Density-matrix conditions for the dication of acepentalene in the extended Hubbard model

The neutral parent is C₁₀H₆, with the SMILES C1=CC2=C3C1=CC=C3C=C2. Its 10 carbons, numbered in that order, have one π orbital each, and the 12 bonds are 1–2–…–10, 1–5, 3–10 and 4–8. The Hamiltonian is H = −t Σ hᵢⱼ + U Σ nᵢ↑nᵢ↓ + V Σ (nᵢ − 1)(nⱼ − 1), where hᵢⱼ = Σσ (c†ᵢσ cⱼσ + h.c.) hops along a bond. Here t = 1, U = 3 and V = 1 on the bonds, so energies are in units of t.

We bound E₀, the lowest energy of this finite lattice model with eight π electrons and any spin, by minimizing ⟨H⟩ under conditions that every two-electron density matrix obeys. The dual solutions are verified in interval arithmetic.

Bounds are rounded outwards (lower ones down, upper ones up). Gaps, gains and their percentages come from the printed numbers.

The Hückel levels are −2.514, −1.532 (twice), −0.572, −0.347 (twice), 1, 1.879 (twice) and 2.086, so eight free electrons close a shell below a gap of 0.225. The best determinant found, with Sᶻ = 1, gives E₀ ≤ −9.003 and a Lanczos vector of spin 1 over 44,100 determinants gives E₀ ≤ −9.646, a correlation energy of 0.643.

Averaged over spin rotations and the six permutations of the atoms that preserve H, the one- and two-electron density matrices have 482 distinct entries, which fix ⟨H⟩ and are tied by ⟨Σnᵢ⟩ = 8 and ⟨c†c(Σnᵢ − 8)⟩ = 0. Condition D asks for ⟨A†A⟩ ≥ 0 for every combination A of products cc, which gives blocks of 55 singlet and 45 triplet pairs. Alone, it lets all 28 electron pairs take the ground state of two electrons with the one-body terms divided by 7, after the products of charges are expanded. That energy is at least −1.3052 for a singlet and −1.2483 for a triplet, so E₀ ≥ 12 + 28×(−1.3052) = −24.5456. This puts 5.91 electrons in one orbital.

Q does the same for c†c†, and G for c†c less a constant, with 100 charge and 100 spin operators. T1 and T2 ask for ⟨A†A + AA†⟩ ≥ 0 with A made of ccc or of c†cc, in which three-electron terms cancel; T2 has 1000 spin-½ and 450 spin-3/2 operators. Symmetry splits the blocks further.

conditions | largest block | seconds | E₀ ≥ | gap/correlation energy
DQ | 31 | 1.0 | −13.167 | 548%
DG | 52 | 2.7 | −10.245 | 93%
DQG | 52 | 3.1 | −10.207 | 87%
DQG + T1 | 166 | 14 | −10.061 | 65%
DQG + T2 terms within a bond | 52 | 3.2 | −10.207 | 87%
DQG + T2 terms on any two atoms | 144 | 5.6 | −10.203 | 87%
DQG + T1 + T2 | 504 | 250 | −9.940 | 46%

The optima found violate the missing conditions by these lowest eigenvalues, for A with a unit vector of coefficients over distinct products of spin orbitals.

optimum | Q (singlet, triplet) | G (charge, spin) | T1 (spin ½, 3/2) | T2 (spin ½, 3/2)
D | −2.4, −2.4 | −6.4, −18 | −2.8, −2.8 | −18, −18
DQ | imposed | −0.61, −0.11 | −0.35, −0.18 | −0.68, −0.25
DG | −0.079, −0.021 | imposed | −0.082, −0.041 | −0.099, −0.044
DQG | imposed | imposed | −0.047, −0.028 | −0.058, −0.035
DQG + T1 | imposed | imposed | imposed | −0.015, −0.015

A most violated T2 operator at the DQG optimum has 0.3%, 44.9% and 54.8% of its weight on one, two and three atoms. Of the 0.267 that T1 and T2 gain together, T1 alone brings 55% and T2 within bonds 0%. Taking one block out of DQG lowers its unrounded bound by 2.829 for G's charge block, 0.200 for G's spin block, 0.178 for D's singlets, 0.047 for D's triplets, 0.027 for Q's singlets and 0.005 for Q's triplets. Some of the uncertified optimal moments compare with the symmetry-averaged trial state's as follows.

moment | DQ | DQG | all five | trial state
⟨n₁⟩ | 0.747 | 0.768 | 0.764 | 0.758
⟨n₃⟩ | 0.904 | 0.853 | 0.864 | 0.879
⟨n₄⟩ | 0.804 | 0.832 | 0.823 | 0.811
⟨n₁↑n₁↓⟩ | 0.032 | 0.058 | 0.071 | 0.083
⟨n₃↑n₃↓⟩ | 0.091 | 0.107 | 0.127 | 0.147
⟨n₄↑n₄↓⟩ | 0.044 | 0.065 | 0.076 | 0.078
⟨h₁₂⟩ | 0.857 | 1.040 | 1.038 | 1.048
⟨h₁₅⟩ | 0.823 | 0.953 | 0.970 | 1.003
⟨h₃₄⟩ | 0.685 | 0.789 | 0.785 | 0.768
⟨S₁·S₂⟩ | −0.132 | −0.183 | −0.165 | −0.138
⟨S₁·S₅⟩ | −0.150 | −0.168 | −0.151 | −0.136
⟨S₃·S₄⟩ | −0.111 | −0.119 | −0.100 | −0.071
natural occupation 3 | 1.643 | 1.864 | 1.874 | 1.903
natural occupation 4 | 0.827 | 1.019 | 1.006 | 0.985
natural occupation 5 | 0.736 | 0.561 | 0.560 | 0.560
natural occupation 6 | 0.736 | 0.561 | 0.560 | 0.560

As the electron number N varies, the first three rungs give these lower bounds.

N | best determinant | trial spin | E₀ ≤ | DQ | DG | DQG | last gap/correlation energy
8 | −9.003 | 1 | −9.646 | −13.167 | −10.245 | −10.207 | 87%
9 | −8.755 | 1/2 | −9.381 | −13.676 | −10.010 | −9.956 | 92%
10 | −7.862 | 0 | −8.597 | −13.179 | −9.139 | −9.055 | 62%
11 | −6.312 | 1/2 | −7.038 | −10.779 | −7.633 | −7.521 | 67%
12 | −4.393 | 0 | −5.096 | −7.496 | −5.488 | −5.319 | 32%